7 repelling beads joined by 10 springs

Classical beads a to g move in three dimensions. Each of the springs ab, af, bc, be, bg, cd, ce, de, ef, fg has the energy r²/2, and each of the 21 pairs of beads adds 1/r, r being their distance. Springs can cross. Enclose the lowest energy E₀.

Bounds are rounded outwards (lower ones down, upper ones up), the best c down, and energies in other dimensions up. Gaps come from the printed bounds.

For any w > 0, 1/r ≥ m(w) − wr²/2 with m = (3/2)w^(1/3), and equality at w = 1/r³. Giving each pair a weight w leaves Σ m(w) plus a quadratic form in the positions, with the matrix Ω = L − L(w), where L is the springs' graph Laplacian and L(w) that of the weights. So Ω ⪰ 0 proves E₀ ≥ Σ m(w).

Equal weights. The degrees are 2, 4, 3, 2, 4, 3, 2, and det(λ − L) = λ(λ − 2)(λ − 3)(λ⁴ − 15λ³ + 78λ² − 160λ + 98). Its lowest nonzero root, 1.0463, must cover the eigenvalue 7w of L(w), so w = 0.1494 (rounded down) and E₀ ≥ 16.71.

Paths. There are 10, 9, 2 pairs at graph distances D = 1, 2, 3. Try w = c/D³. By Cauchy–Schwarz a pair's r² is at most D times the sum of r² along a shortest path, so it loads each spring there by c/D², shared equally among such paths. The loads, divided by c, are
ef: 1 + (10/3)/4 + (2/3)/9 = 1.9074
bc: 1 + (5/2)/4 + (2/3)/9 = 1.6991
ab bg: 1 + (7/3)/4 + (2/3)/9 = 1.6574
be: 1 + (11/6)/4 + (2/3)/9 = 1.5324
de: 1 + (3/2)/4 + (4/3)/9 = 1.5231
af fg: 1 + (4/3)/4 + (1/3)/9 = 1.3704
ce: 1 + 1/4 = 1.25
cd: 1 + (1/2)/4 + (2/3)/9 = 1.1991
Loads up to 1 keep Ω ⪰ 0, so c ≈ 0.5243. The unrounded c gives m ≈ 1.2095, 0.6048, 0.4032 and E₀ ≥ 18.34. Testing Ω directly allows c = 0.6475, for 19.68.

Free weights. E is convex in the Gram matrix of the beads, so its minimum in 6 dimensions is easy to find, and its unrounded distances give the best w, here rounded down.
pairs | D | r | w | m
ab bg | 1 | 1.249 | 0.513 | 1.200781
af fg | 1 | 1.135 | 0.683 | 1.320986
bc | 1 | 1.245 | 0.518 | 1.204669
be | 1 | 1.125 | 0.703 | 1.333756
cd | 1 | 1.057 | 0.847 | 1.419229
ce | 1 | 1.017 | 0.95 | 1.474571
de | 1 | 1.191 | 0.592 | 1.259501
ef | 1 | 1.358 | 0.399 | 1.104288
ac cg | 2 | 2.316 | 0.0805 | 0.647674
ae eg | 2 | 1.865 | 0.154 | 0.804016
ag | 2 | 1.557 | 0.264 | 0.962260
bd | 2 | 2.076 | 0.111 | 0.720884
bf | 2 | 1.296 | 0.458 | 1.156236
cf | 2 | 2.182 | 0.0962 | 0.687305
df | 2 | 2.539 | 0.061 | 0.590475
ad dg | 3 | 2.951 | 0.0389 | 0.508247
Ω has the diagonal 0.267, 1.184, 0.428, 0.311, 1.048, 0.62, 0.267, and exact elimination finds only the positive pivots 0.267, 0.294, 0.02, 0.113, 0.004, 0.003. So E₀ ≥ 20.8765. Weights of 14 digits (<0.01 s) give 20.884231, and with the best of 150 descents in 3D,
20.884231 ≤ E₀ ≤ 20.884232.

Relative to the upper bound, the gap is 20% with equal weights, 12% with paths, 5.8% with the best c and under 0.0001% with free weights. The relaxed optimum spans 3 dimensions (numerically), with Σx² = 7.41, 1.21, 1.19 along its principal axes. The best energies found in 1D (23.6556) and in 2D (21.3482) obey the same bound.